Three electrons in a triple well, in one dimension

Three electrons (ħ = m = 1) move in the continuum on the whole line, in the potential v(x) = −6 exp(−(x + 2)²) − 6.5 exp(−x²) − 6.5 exp(−(x − 2)²). They have the softened Coulomb repulsion w(r) = 1/√(r² + 1). E is the lowest doublet, and E′ the lowest quartet.

Bounds, including those on v, orbital energies and Onsager's cost, are rounded outwards (lower ones down, upper ones up). Tabulated gaps and the percentage recovered come from the printed numbers.

Cutting the line at ±5 with Neumann conditions can only lower E, and v ≥ −0.001 outside. With one, two or three electrons out there, their repulsion dropped and the rest bounded as below, the energy is at least −10.640 − 0.001 = −10.641, −5.657 − 2 × 0.001 = −5.659 or −3 × 0.001 = −0.003. So a lower bound for |x| < 5 holds on the whole line, up to −10.641.

Inside the cuts, orbitals 1 to 4 have energies of at least −5.657, −5.176, −4.736, −3.395. Dropping w gives E ≥ −2 × 5.657 − 5.176 = −16.490.

Onsager: w is positive definite, so the three electrons with countercharges 0.6, 1.2 and 1 at −2, 0 and 2 have energy ≥ 0, self-terms included. In place of their repulsion, v gains 0.6w(|x + 2|) + 1.2w(|x|) + w(|x − 2|), at a cost of ½(3 + 0.6² + 1.2² + 1²)w(0) + 1.92w(2) + 0.6w(4) ≤ 3.905. The new levels inside the cuts give E ≥ −2 × 3.894 − 3.574 − 3.905 = −15.267, recovering 73% of w's effect (about 1.67).

A preliminary trial state gives E ≤ −14.81. Bazley's inequality w ≥ P[P(w + c)⁻¹P]⁻¹P − c holds for any projection P and shift c > 0. If P keeps the orbital products with energy under the cutoff −14.81 + 3c, all others stay at or above −14.81, and a finite matrix gives the bound. Projected singly, the pairs in the orbitals (1,1,2), even or odd under exchange, would trade means for harmonic means:
pair | number | ⟨w⟩ | 1/⟨1/(w + 0.15)⟩ − 0.15
(1,1) even | 1 | 0.725 | 0.662
(1,2) odd | 1.5 | 0.593 − 0.127 ≈ 0.466 | 0.434
(1,2) even | 0.5 | 0.593 + 0.127 ≈ 0.720 | 0.660
First order is about −16.490 + 0.725 + 1.5 × 0.466 + 0.5 × 0.720 ≈ −14.706. The cutoff −14.36 keeps nine doublets and gives −14.834. The best trial state's main configurations in the first eight orbitals have these uncertified weights.
orbitals | energy | in that matrix's lowest state | in the best trial state
(1,1,2) | −2 × 5.657 − 5.176 = −16.490 | 0.8565 | 0.8434
(1,2,3) | −5.657 − 5.176 − 4.736 = −15.569 | 0.0793 | 0.0852
(1,1,3) | −2 × 5.657 − 4.736 = −16.050 | 0.0506 | 0.0584
(1,1,4) | −2 × 5.657 − 3.395 = −14.709 | 0.0047 | 0.0047
(1,2,2) | −5.657 − 2 × 5.176 = −16.009 | 0.0042 | 0.0033
(2,2,3) | −2 × 5.176 − 4.736 = −15.088 | 0.0020 | 0.0018
(2,3,3) | −5.176 − 2 × 4.736 = −14.648 | 0.0019 | 0.0014
all others | – | 0.0008 | 0.0018

Rayleigh–Ritz with walls at ±5 gives upper bounds, and gaps are relative to w's effect, 1.67.
c | cutoff | Neumann states | lower | upper | gap | time
0.15 | −14.36 | 9 | −14.834 | −14.811 | 1.4% | 40 ms
0.7 | −12.71 | 23 | −14.8184 | −14.8142 | 0.25% | 50 ms
1.5 | −10.31 | 61 | −14.81615 | −14.81555 | 0.036% | 60 ms
3 | −5.81 | 217 | −14.815752 | −14.815696 | 0.0034% | 0.11 s
7 | 6.19 | 1184 | −14.8157146 | −14.8157099 | 0.00028% | 1.4 s
So −14.8157146 ≤ E ≤ −14.8157099. Even without w, the enclosures of the orbital energies would leave a gap of 2.2×10⁻⁶. The trial state has ⟨Σw⟩ ≈ 1.55 and largest natural occupations 1.960, 0.999, 0.040, 0.001, with 0.64, 1.29 and 1.07 electrons nearest to x = −2, 0 and 2.

The same method encloses the other state.
state | bound without w (inside the cuts) | main orbitals and weight | lower | upper | minus E
lowest quartet | −15.569 | (1,2,3), 99% | −14.2956397 | −14.2956305 | [0.5200702, 0.5200841]

Other repulsions give:
w | E | E′ − E
0.1/√(r² + 1) | [−16.31157, −16.31156] | [0.87292, 0.87295]
0.25/√(r² + 1) | [−16.04904, −16.04902] | [0.80309, 0.80313]
0.5/√(r² + 1) | [−15.62242, −15.62241] | [0.69561, 0.69563]
1.5/√(r² + 1) | [−14.07028, −14.07026] | [0.39726, 0.39730]